Five particles with a power-law potential in one dimension: the lowest level of each permutation symmetry

Five particles of equal mass move in the one-dimensional continuum at zero total momentum, with H = Σpᵢ²/2m + Σv(rᵢⱼ) over 10 pairs and v(r) = r³. Units are ħ = m = 1. Functions of their positions are sorted by Young diagrams, from the symmetric [5] to the antisymmetric [1,1,1,1,1]. Bound the bottom E of the spectrum for each diagram. Which orderings follow?

Bounds and ranges are rounded outwards (lower ends down, upper ends up). Gaps come from the printed numbers.

Pairs. At zero total momentum H is the sum over pairs of ap² + v with a = 2/5 (Hall–Post), so an even pair is above that operator's lowest even level, and an odd pair above its lowest odd one. These are at least 0.590 and 1.991. On average, even pairs outnumber odd ones by the diagram's content, Σ(column − row).
Stars. H is also half the sum, over each choice of a central particle, of the others moving independently around it in ap² + v with a = 1/4 (Lévy-Leblond). They must fill its levels as if each column of the diagram were one kind of fermion. Let Fₙ be the sum of the lowest n, and F′ₙ the same for particles that must vanish at the centre, which see each odd level twice. A column of length n then contributes [(5 − n)Fₙ + nF′ₙ₋₁]/2. The lowest states are at or above 0.445, 1.501, 2.772, 4.144 and 5.602.
diagram | content | even, odd pairs | pairs: E ≥ | star sum | stars: E ≥
[5] | 10 | 10, 0 | 5.90 | 10 F₁ | 4.45
[4,1] | 5 | 7.5, 2.5 | 9.40 | 1.5 F₂ + F′₁ + 6 F₁ | 7.09
[3,2] | 2 | 6, 4 | 11.50 | 3 F₂ + 2 F′₁ + 2 F₁ | 9.73
[3,1,1] | 0 | 5, 5 | 12.90 | F₃ + 1.5 F′₂ + 4 F₁ | 11.00
[2,2,1] | −2 | 4, 6 | 14.30 | F₃ + 1.5 F′₂ + 1.5 F₂ + F′₁ | 13.64
[2,1,1,1] | −5 | 2.5, 7.5 | 16.40 | 0.5 F₄ + 2 F′₃ + 2 F₁ | 19.61
[1,1,1,1,1] | −10 | 0, 10 | 19.91 | 2.5 F′₄ | 28.22
Stars beat pairs for [2,1,1,1] and [1,1,1,1,1].

Upper bounds come from one determinant for each column, a product that has exactly that symmetry because the columns fill nested sets of oscillator orbitals, the lowest being exp(−r²/2s). With Q quanta, their internal kinetic energy is (Q + 2)/2s, and their potential energy is a sum of Talmi integrals Iₖ, the means of v in the densities r²ᵏ exp(−r²/2s). As v is convex in r², any tangent α + λr² lies below it, and that solvable problem bounds E from the same side (envelope theory). The gap to the best lower bound is relative to the trial state's kinetic energy.
diagram | Q | ⟨V⟩ | s | E ≤ | envelope: E ≥ | gap
[5] | 0 | 10I₀ | 0.281 | 5.94 | 4.92 | 1.1%
[4,1] | 1 | (15/2)I₀ + (5/2)I₁ | 0.264 | 9.47 | 8.00 | 1.2%
[3,2] | 2 | (23/4)I₀ + (7/2)I₁ + (3/4)I₂ | 0.254 | 13.14 | 11.31 | 21%
[3,1,1] | 3 | (19/4)I₀ + (39/8)I₁ − (3/2)I₂ + (15/8)I₃ | 0.242 | 17.22 | 14.78 | 24%
[2,2,1] | 4 | (57/16)I₀ + (91/16)I₁ − (33/16)I₂ + (45/16)I₃ | 0.237 | 21.10 | 18.40 | 21%
[2,1,1,1] | 6 | (35/16)I₀ + (535/64)I₁ − (75/8)I₂ + (475/32)I₃ − (175/16)I₄ + (315/64)I₅ | 0.224 | 29.81 | 25.98 | 21%
[1,1,1,1,1] | 10 | a sum up to I₇ | 0.209 | 47.85 | 42.27 | 19%

What follows. The bounds order 21 of the 21 pairs of diagrams, through chains of these steps: [5] is below [4,1]; [4,1] is below [3,2]; [3,2] is below [3,1,1]; [3,1,1] is below [2,2,1]; [2,2,1] is below [2,1,1,1]; [2,1,1,1] is below [1,1,1,1,1]. The step from [5] to [4,1] costs between 3.46 and 3.57.